Zero-point isotope shift between ¹⁰B⁷⁴Ge and ¹¹B⁷⁴Ge

The ⁴Σ⁻ state of ¹⁰B⁷⁴Ge, not rotating and with electron spin ignored, is modelled in cm⁻¹ on the whole line by

H = −4.30118 d²/dx² + V, V = 25530y² − 200y³ + 1300y⁴ − 500y⁵, y = 1 − e⁻ˣ < 1.

Here x = 1.5(r − 1.992) for a bond length r in Å, and the reduced mass 8.81844 u gives the kinetic coefficient K = 4.30118. V was fitted to CCSD(T)/def2-TZVPP energies from 1.74 to 2.43 Å (rms error 5 cm⁻¹ about its unrounded minimum) and made to keep a single well outside that range; the rounded numbers define H.

For ¹¹B⁷⁴Ge (reduced mass 9.5822 u) V is the same and K = 3.95835. With E(K) the lowest eigenvalue, bound Δ = E(4.30118) − E(3.95835), and the rms spread of r in ¹⁰B⁷⁴Ge. All claims are about this model, not about experiment.

Bounds, including derived ones and any figure marked "at least", are rounded outwards (lower ones down, upper ones up). Percentages of Δ come from the printed bounds, and ⟨V⟩ is the printed upper bound less the kinetic energy.

Sturm's theorem gives V ≥ 25536(y − 2.3×10⁻⁵)² − 0.05, a Morse curve, so at each K used below

E(K) ≥ 0.999977√(25536K) − K/4 − 0.05.

This is 330.280 for ¹⁰B⁷⁴Ge and 316.884 for ¹¹B⁷⁴Ge. The state exp(−px − be⁻ˣ) has kinetic energy Kp/2. For ¹⁰B⁷⁴Ge, p = 76.6 and b = 77.1 give 164.735194 and ⟨V⟩ ≈ 165.719779, so E ≤ 330.454973, with energy variance 0.3939. For ¹¹B⁷⁴Ge, p = 79.9 and b = 80.4 give 158.136083 and ⟨V⟩ ≈ 158.911725, so E ≤ 317.047808, with energy variance 0.3155. From V ≥ 25600y² − 3, the next levels are at least 982.8 and 943. Temple's inequality subtracts 0.3939/652.35 and 0.3155/625.95, leaving the lower bounds 330.454368 and 317.047303.

Subtracting gives 13.23 ≤ Δ ≤ 13.58 with the Morse bound. But H is linear in K, so E(K) is concave, and the slope Δ/0.34283 lies between those of chords reaching a distance h further out on either side, to fictitious masses. Errors in E are then multiplied by 0.34283/h, while curvature costs more as h grows. With h = 0.2, the Morse formula gives E(4.50118) ≥ 337.848 and E(3.75835) ≥ 308.798, so

(337.848 − 330.454973)/0.2 ≤ Δ/0.34283 ≤ (317.047808 − 308.798)/0.2, or 12.6 ≤ Δ ≤ 14.2.

The table repeats this with three grades of bound on E, each also calculated at the fictitious masses. The last multiplies the trial state by a sextic in y (5 ms per mass), which gives [330.4546663, 330.4546664] and [317.0475286, 317.0475287] for the two real ones.

Δ from | Morse | Temple | Temple, 7 functions
subtraction | [13.23, 13.58] | [13.4065, 13.4077] | [13.4071376, 13.4071378]
h = 2 | [11.8, 16.2] | [11.8, 16.1] | [11.8, 16.1]
h = 0.6 | [12.5, 14.4] | [12.7, 14.3] | [12.7, 14.3]
h = 0.2 | [12.6, 14.2] | [12.98, 13.88] | [12.98, 13.88]
h = 0.04 | [11.5, 15.2] | [13.09, 13.74] | [13.10, 13.73]
h = 0.008 | [5, 21] | [13.09, 13.73] | [13.12, 13.70]

With the Morse bound, subtraction (2.6% of Δ) beats the best chords (12%, at h = 0.2). With Temple's, subtraction (0.0090% of Δ) beats the best chords (4.8%, at h = 0.008). With 7 functions, subtraction (1.5×10⁻⁶% of Δ) beats the best chords (4.3%, at h = 0.008). The table's best ends give 13.4071376 ≤ Δ ≤ 13.4071378 cm⁻¹. The harmonic rule √25530·(√4.30118 − √3.95835) = 13.4805 is too high by at least 0.073; less the Morse term 0.34283/4 it is 13.3948, too low by at least 0.012.

The slope dE/dK is ⟨−d²/dx²⟩. Chords to K = 4.30118 ± 0.004, with 11 functions, put it between 38.2984 and 38.3165, so Heisenberg's inequality gives Var x ≥ 1/(4·38.3165). In the other direction, the sum rule Σₙ(Eₙ − E₀)|x₀ₙ|² = 4.30118 gives Var x ≤ 4.30118/(E₁ − E₀). From V ≥ 25600y² − 3, E₂ ≥ 1629, and Lehmann's method with 10 functions proves E₁ − E₀ ≥ 654.688. Dividing by the scale 1.5 Å⁻¹, the rms spread of r in ¹⁰B⁷⁴Ge lies in [5.385, 5.404] pm. A grid solution has 5.395 pm, with 0.67% of the sum rule beyond n = 1 (both uncertified). The harmonic value 5.3707 pm is too low by at least 0.014 pm.

Gaps and ratios use the printed bounds unless stated. Intermediate decimals and uncertified values are each rounded from full precision.